Order of two Bloch levels at M in a hexagonal lattice with space group P3̄m1

A particle in the infinite continuum has H = −∇² + V, with

V = −0.1 C₁ − 0.05 C₂
C₁ = cos z
C₂ = cos(x + z) + cos(y − z) + cos(x − y − z)

The coordinates are the phases bᵢ·r of the cell's reciprocal basis, so ∇² = ∂x² + ∂x∂y + ∂y² + 0.25∂z², with energies in units of ħ²b₁²/2m. Reciprocal vectors G = (h, j, l) have integer entries, and |G|² = h² + hj + j² + 0.25l².

At Bloch vector k = (1/2, 0, 0), sector A is even under (x, y, z) → (−x, −y, −z) and (x, x − y, z). Sector B is even under (x, x − y, z), and odd under (−x, −x + y, −z). Bound their lowest levels, E_A and E_B, and Δ = E_B − E_A.

Bounds are rounded outwards (lower ones down, upper ones up). Percentages, and bounds on Δ for this V, come from the printed numbers.

Term by term, V ≥ v = −(0.1×1 + 0.05×3) = −0.25.

Sector A has symmetrized waves of kinetic energy 0.25, 0.5, 0.5, …, of which ten are needed.

function | kinetic energy t | mean square
f₁ = cos(x/2) | 0.25 | 1/2
f₂ = cos(x/2 + z) | 0.5 | 1/2
f₃ = cos(x/2 − z) | 0.5 | 1/2
f₄ = cos(x/2 − y) cos z | 1 | 1/4
f₅ = cos(x/2 + 2z) | 1.25 | 1/2
f₆ = cos(3x/2 − y) + cos(x/2 + y) | 1.75 | 1
f₇ = cos(x/2 − y) cos 2z | 1.75 | 1/4
f₈ = cos(3x/2 − y − z) + cos(x/2 + y − z) | 2 | 1
f₉ = cos(3x/2 + z) | 2.5 | 1/2
f₁₀ = cos(3x/2 + 2z) | 3.25 | 1/2

C₁f₁ = (1/2) f₂ + (1/2) f₃
C₂f₁ = (1/2) f₂ + f₄ + (1/2) f₈ + (1/2) f₉
Vf₁ = −0.075 f₂ − 0.05 f₃ − 0.05 f₄ − 0.025 f₈ − 0.025 f₉
C₁f₂ = (1/2) f₁ + (1/2) f₅
C₂f₂ = (1/2) f₁ + (1/2) f₆ + f₇ + (1/2) f₁₀
Vf₂ = −0.075 f₁ − 0.05 f₅ − 0.025 f₆ − 0.05 f₇ − 0.025 f₁₀

So f₁ has energy θ = 0.25, and squared couplings (after normalization) w₂ = 0.075² = 0.005625, w₃ = 0.05² = 0.0025, w₄ = 0.05²/2 = 0.00125, w₈ = 0.025²×2 = 0.00125 and w₉ = 0.025² = 0.000625. Orthogonal to f₁ and f₂, H ≥ t + v ≥ 0.5 − 0.25 = 0.25. So E = 0.188 is a lower bound if the Schur complement of H − E on f₁ and f₂ is nonnegative. Each other function lowers that by at most the product of its couplings over t + v − E, which leaves 1/2 × [[a, b], [b, c]], with
a = 0.062 − 0.0025/0.062 − 0.00125/0.562 − 0.00125/1.562 − 0.000625/2.062 ≥ 0.01834
c = 0.312 − 0.0025/0.812 − 0.0025/1.312 − 0.000625/2.812 ≥ 0.30679
b = −0.075
As a > 0 and ac ≥ b², E_A ≥ 0.188. From above, f₁ + u f₂ has energy (0.25 − 0.15 u + 0.5 u²)/(1 + u²), and u = 0.28 gives E_A ≤ 0.2293.

Sector B starts at t = 0.25, 0.5, 0.5, …, of which ten are needed.

function | t | mean square
g₁ = sin(x/2) | 0.25 | 1/2
g₂ = sin(x/2 + z) | 0.5 | 1/2
g₃ = sin(x/2 − z) | 0.5 | 1/2
g₄ = cos(x/2 − y) sin z | 1 | 1/4
g₅ = sin(x/2 + 2z) | 1.25 | 1/2
g₆ = sin(x/2 − 2z) | 1.25 | 1/2
g₇ = sin(3x/2 − y − z) + sin(x/2 + y − z) | 2 | 1
g₈ = sin(3x/2) | 2.25 | 1/2
g₉ = sin(3x/2 + z) | 2.5 | 1/2
g₁₀ = sin(3x/2 − y − 2z) + sin(x/2 + y − 2z) | 2.75 | 1

C₁g₁ = (1/2) g₂ + (1/2) g₃
C₂g₁ = −(1/2) g₂ + g₄ + (1/2) g₇ + (1/2) g₉
Vg₁ = −0.025 g₂ − 0.05 g₃ − 0.05 g₄ − 0.025 g₇ − 0.025 g₉
C₁g₃ = (1/2) g₁ + (1/2) g₆
C₂g₃ = −(1/2) g₅ + (1/2) g₈ + (1/2) g₁₀
Vg₃ = −0.05 g₁ + 0.025 g₅ − 0.05 g₆ − 0.025 g₈ − 0.025 g₁₀

Here θ = 0.25, and w₂ = 0.025² = 0.000625, w₃ = 0.05² = 0.0025, w₄ = 0.05²/2 = 0.00125, w₇ = 0.025²×2 = 0.00125 and w₉ = 0.025² = 0.000625. Keeping g₁ and g₃, with E = 0.2179 below 0.5 − 0.25:
a = 0.0321 − 0.000625/0.0321 − 0.00125/0.5321 − 0.00125/1.5321 − 0.000625/2.0321 ≥ 0.00915
c = 0.2821 − 0.003125/0.7821 − 0.000625/1.7821 − 0.00125/2.2821 ≥ 0.2772
b = −0.05
As a > 0 and ac ≥ b², E_B ≥ 0.2179. From above, g₁ + u g₃ has energy (0.25 − 0.1 u + 0.5 u²)/(1 + u²), and u = 0.19 gives E_B ≤ 0.2404.

So far −0.0114 ≤ Δ ≤ 0.0524, which leaves the order open. Now let P project on a sector's n functions of least kinetic energy, listed above or not. Ritz's upper bound ignores the rest. Schur's lower bound keeps the couplings to them, but lowers V to −0.25 among them. Aronszajn's lowers W = V + 0.25 ≥ 0 to WP(PWP)⁻¹PW, and also bounds the second level, which Temple's inequality needs.

sector | n | Ritz (upper) | Schur | Aronszajn | Temple | (upper − best lower)/splitting | time
A | 1 | 0.250 | 0.158 | 0.173 | no bound | 434% | 5 ms
A | 3 | 0.2209 | 0.2168 | 0.2169 | 0.2059 | 23% | 4 ms
A | 7 | 0.2188 | 0.2175 | 0.2175 | 0.2112 | 7.3% | 5 ms
A | 16 | 0.217729 | 0.217685 | 0.217685 | 0.217323 | 0.25% | 7 ms
A | 36 | 0.21768907 | 0.21768899 | 0.21768899 | 0.21768758 | 0.00045% | 12 ms
B | 1 | 0.250 | 0.192 | 0.198 | no bound | 293% | 6 ms
B | 3 | 0.2381 | 0.2345 | 0.2345 | 0.2255 | 20% | 6 ms
B | 8 | 0.2365 | 0.2353 | 0.2353 | 0.2291 | 6.8% | 7 ms
B | 18 | 0.2354442 | 0.2354394 | 0.2354394 | 0.2353900 | 0.027% | 6 ms
B | 40 | 0.23543988 | 0.23543981 | 0.23543982 | 0.23543860 | 0.00034% | 10 ms

Hence 0.01775075 ≤ Δ ≤ 0.01775089, and A is lower. Among all the levels at this k (uncertified), E_A is band 1 and E_B is band 2.

First-order perturbation theory gives Δ = 0, missing the splitting. Second order gives 0.25 − 0.008125/0.25 − 0.00125/0.75 − 0.00125/1.75 − 0.000625/2.25 ≈ 0.21484 for A, which is provably too low, by about 16% of |Δ|. For B it gives 0.25 − 0.003125/0.25 − 0.00125/0.75 − 0.00125/1.75 − 0.000625/2.25 ≈ 0.23484, which is provably too low, by about 3.4% of |Δ|.

By Hellmann–Feynman, ⟨C⟩ is a level's slope in that term's amplitude. Every term has mean 0 in f₁ and g₁. The means in the converged states are uncertified.

term | mean in state A | in state B
C₁ | 0.42 | 0.27
C₂ | 0.36 | 0.01

Removing any one term leaves a proved |Δ| ≤ 0.000001.